Zero-range trimers of two identical ⁴¹K bosons and one ⁴⁰K atom

Two identical ⁴¹K bosons and one ⁴⁰K atom are at rest in the continuum, with orbital angular momentum L = 0. Units are such that ħ²/2m = 40/41 and 1. The ⁴¹K–⁴⁰K and ⁴¹K–⁴¹K pairs have zero-range s-wave forces, which act only while the third particle's wave number q is below Λ = 1. The scattering length is a₁ = −20, −100, −3000, ∞, 1000, 300 or 10 for the first, with a₂ = 30. Enclose the trimers' energies E = −B.

Bounds and ranges are rounded outwards (lower ends down, upper ends up), with λ and each entry of Schur's maximum rounded up. Percentage excesses come from the printed bounds.

Counting levels. Below the dimer threshold, the number of levels under −B equals the number of eigenvalues above 1 of the Skorniakov–Ter-Martirosian kernel K(q, q′) on 0 < q < Λ (Birman–Schwinger). With k = ħ²/2m, a pair ij and its spectator l have kinetic energy κp² + νq², where κ = kᵢ + kⱼ and ν = kₗ + kᵢkⱼ/κ, and d(q) is the pair's inverse scattering amplitude. Passing a particle k from a pair κ to a pair κ′ contributes w/(π sin φ) times the Legendre function Q₀(z) = artanh(1/z), where sin φ = k/√(κκ′) and w counts the exchanges:
⁴¹K–⁴⁰K has κ = 81/41 and ν ≈ 1.469, so d₁(q) = √(0.7438q² + (41/81)B) − 1/a₁;
⁴¹K–⁴¹K has κ = 80/41 and ν = 61/41, so d₂(q) = √((61/80)q² + (41/80)B) − 1/a₂;
w = 1 and sin φ ≈ 0.5062 give K₁₁ ≈ 0.6289 Q₀[((81/41)q² + (81/41)q′² + B)/(2qq′)]/√(d₁(q) d₁(q′));
w = √2 and sin φ ≈ 0.4969 give K₁₂ ≈ 0.9059 Q₀[((80/41)q² + (81/41)q′² + B)/((80/41)qq′)]/√(d₁(q) d₂(q′)).
K is symmetric, and its other blocks vanish. These decimals are rounded, and everything is calculated from the unrounded κ, ν and sin φ.

Scale invariance. At B = 1/a = 0 and without the cut-off, each block multiplies q^(is − 1/2) by 2w sinh(φs)/[s sin 2φ cosh(πs/2)], with q measured in units of √κ. At s = 0 these form the matrix [1.2158, 1.7055; 1.7055, 0], whose top eigenvalue is at most λ = 2.419. It falls to 1 at s₀ ∈ [1.00626, 1.00627], so when every a is infinite there is an Efimov tower, with energy ratios tending to exp(2π/s₀) ≈ 515. Since Q₀ is positive and falls as B grows, Schur's test rules out levels below −B if d(q) ≥ λq√(ν/κ) for all q < Λ. Take a₁ = 10, where the threshold is at B ≈ 0.01976. The worst q is Λ, so B ≤ max of κ(λΛ√(ν/κ) + 1/a)² − νΛ², that is of 7.98 and 7.50.

Sharper tests. A trace of K² or K⁴ below 1 also excludes levels. For two-sided bounds, K is interpolated at n Gauss points on each of about 5 panels (more at shallower depths). Analyticity bounds the error in the Hilbert–Schmidt norm by a δ ∝ 3⁻ⁿ, and no eigenvalue moves by more. For the lowest level:
test | B ≥ | B ≤ | its excess over the best lower bound | time
Schur's test | – | 7.98 | 6169% | <0.01 s
tr K² < 1 | – | 0.169 | 33% | 0.05 s
tr K⁴ < 1 | – | 0.13132 | 3.2% | 0.05 s
n = 7, δ ≈ 0.049 | 0.10 | 0.18 | 41% | 0.09 s
n = 10, δ ≈ 0.0018 | 0.126 | 0.129 | 1.3% | 0.08 s
n = 14, δ ≈ 2.3×10⁻⁵ | 0.12727 | 0.12730 | 0.010% | 0.09 s
n = 19, δ ≈ 9.3×10⁻⁸ | 0.1272869 | 0.1272872 | 0.00024% | 0.1 s
At that level K's largest eigenvalues in size are about 1.000, −0.468, 0.158, −0.073 and 0.025; all but the 1 are slack in the traces. The leading eigenvector is 68% ⁴¹K–⁴⁰K and 32% ⁴¹K–⁴¹K. As the depth below threshold shrinks, the three highest eigenvalues rise (uncertified; the trace runs over all, unrounded):
depth | first | second | third | tr K²
10 | 0.0299 | 6.9×10⁻⁵ | 2.0×10⁻⁷ | 0.001113
1 | 0.3279 | 0.0140 | 0.00068 | 0.1330
0.1 | 1.023 | 0.1660 | 0.0266 | 1.310
0.01 | 1.707 | 0.4601 | 0.1107 | 3.710
0.001 | 2.192 | 0.6734 | 0.1777 | 6.033
1×10⁻⁵ | 2.534 | 0.7973 | 0.2150 | 7.896

The spectrum, with n = 19 (14 for the last column) and up to five levels. Depths are measured from the threshold.
a₁ | threshold B | depths of the levels | any other is shallower than
−20 | 0.002168 | [0.04734, 0.04735] | 2×10⁻⁷
−100 | 0.002168 | [0.06385, 0.06386] | 2×10⁻⁷
−3000 | 0.002168 | [0.06827, 0.06828] | 2×10⁻⁷
∞ | 0.002168 | [0.06843, 0.06844] | 2×10⁻⁷
1000 | 0.002168 | [0.06890, 0.06891] | 2×10⁻⁷
300 | 0.002168 | [0.07000, 0.07001] | 2×10⁻⁷
10 | 0.01976 | [0.1075, 0.1076] | 2×10⁻⁶